Zero-point energy of ¹¹⁴Cd³⁵Cl from local energies

The ²Σ⁺ state of ¹¹⁴Cd³⁵Cl, not rotating and with electron spin ignored, is modelled in cm⁻¹ on the whole line by

H = −1.418 d²/dx² + V, V = 18550y² + 700y³ + 1300y⁴, y = 1 − e⁻ˣ < 1.

Here x = 1.5(r − 2.353) for a bond length r in Å, and the reduced mass 26.755 u gives the kinetic coefficient K = 1.418. V was fitted to CCSD(T)/def2-TZVPP energies from 2.16 to 2.77 Å (rms error 0.4 cm⁻¹ about its unrounded minimum) and made to keep a single well outside that range; the rounded numbers define H.

Enclose the lowest eigenvalue E₀, and test the spectroscopic formulas for ¹¹⁴Cd³⁵Cl against it. All claims are about this model, not about experiment.

Bounds, including any figure marked "at least", are rounded outwards (lower ones down, upper ones up). Slacks and percentages come from the printed numbers.

Expanding, V = 18550(x² − 0.9623x³ + 0.5968x⁴ + …). Perturbation theory then gives levels Y₀₀ + ωₑ(v + ½) − ωₑxₑ(v + ½)², with ωₑ = 2√(1.418·18550) = 324.369542, ωₑxₑ = 1.192460 and Dunham's constant Y₀₀ = 0.030135.

A Morse curve D(y − η)² has levels (2v + 1)√(KD)(1 − η) − K(v + ½)². With D = 18470 and η = −0.000104, V minus that curve is about −0.0001998 − 3.842y + 80y² + 700y³ + 1300y⁴, which is at least −0.04 (lowest at y = 0.019). So

E₀ ≥ √(1.418·18470)·1.000104 − 1.418/4 − 0.04 ≥ 161.45.

For A = d/dx + W(y), H = K A†A + U with U = V − KW² + K(1 − y)dW/dy, so E₀ ≥ min U. A linear W repeats the Morse comparison. A term wy² in W would cancel the 700y³ at w ≈ 2.16, and keeps U bounded below for |w| < √(1300/1.418) = 30.3. Take

W = −0.48116 + 114.4y + 2.15y²,
U ≈ 161.8909 − 0.01502y − 11.04y² + 2.457y³ + 1293y⁴.

U has minima 161.8676 at y = −0.066 and 161.8671 at y = 0.065, so E₀ ≥ 161.867. That removes 89% of the Morse bound's slack. It is still 0.050 under the best upper bound below, 161.9165485. In an uncertified grid solution the discarded K⟨A†A⟩ accounts for 4.3×10⁻⁵ cm⁻¹, and the rest is the mean of U above the bound.

From above, take φ = exp(−114.03x − 114.5e⁻ˣ). Integrating by parts, 229⟨yⁿ⁺¹⟩ = (0.94 − n)⟨yⁿ⟩ + n⟨yⁿ⁻¹⟩, so ⟨y⟩ = 0.004105, ⟨y²⟩ = 0.0043657367, ⟨y³⟩ = 1.5642×10⁻⁵ and ⟨y⁴⟩ = 5.7052×10⁻⁵. The kinetic energy is 1.418·114.03/2, and

E₀ ≤ ⟨H⟩ ≈ 80.847270 + 80.984416 + 0.010949 + 0.074168, at most 161.91681.

The local energy Hφ/φ ≈ 162.048 − 9.742y − 40.33y² + 700y³ + 1300y⁴ has variance σ² = 0.24011. Also V ≥ 18500(y + 0.0004)² − 1, which puts E₁ above 481.9. Temple's inequality, E₀ ≥ ⟨H⟩ − σ²/(E₁ − ⟨H⟩), then lowers ⟨H⟩ by 0.24011/(481.9 − 161.91681) ≈ 0.000750, to E₀ ≥ 161.91605.

Now multiply φ by a polynomial F(y). Any positive ψ gives Barta's bound E₀ ≥ min Hψ/ψ, which is the factorization with W = −ψ′/ψ; a linear program chooses F for it. Temple's bound uses the F of lowest energy (Ritz's). Each slack is the distance below 161.9165485, relative to the anharmonic shift |E₀ − ωₑ/2| = 0.268.

degree ≤ | Barta | slack | Temple | slack | Ritz (upper) | time
0 | 147.56 | 5360% | 161.91605 | 0.19% | 161.91681 | 200 ms
2 | 161.56 | 133% | 161.91609 | 0.17% | 161.91679 | 400 ms
4 | 161.841 | 28% | 161.9165467 | 0.00067% | 161.9165489 | 500 ms
6 | 161.9135 | 1.1% | 161.9165484 | 3.7×10⁻⁵% | 161.9165485 | 700 ms
8 | 161.916490 | 0.022% | 161.9165484 | 3.7×10⁻⁵% | 161.9165485 | 2.5 s

Barta's certificate for degree ≤ 6 is F = 1 + 0.011476y + 0.04762y² − 0.6766y³ − 1.523y⁴ − 1.01y⁵ + 2.16y⁶. Its local energy dips to 161.91364 at y = −0.131, 161.91358 at y = −0.011 and 161.91355 at y = 0.099, while φ has an rms width of 0.066 in y. Sturm's theorem shows that neither F nor (H − 161.9135)(Fφ)/φ has a root with y ≤ 1.

Barta's bound passes Temple's for φ alone at degree 8. For ¹¹⁴Cd³⁵Cl the best enclosure is 161.9165484 ≤ E₀ ≤ 161.9165485 cm⁻¹. Hence ωₑ/2 = 162.185 is too high by at least 0.26, ωₑ/2 − ωₑxₑ/4 = 161.8867 is too low by at least 0.029 and ωₑ/2 − ωₑxₑ/4 + Y₀₀ = 161.916791 is too high by at least 0.00024.

Gaps and ratios use the printed bounds unless stated. Intermediate decimals and uncertified values are each rounded from full precision. The final lower bound is the table's at degree 6, and the worked certificates are lower rungs.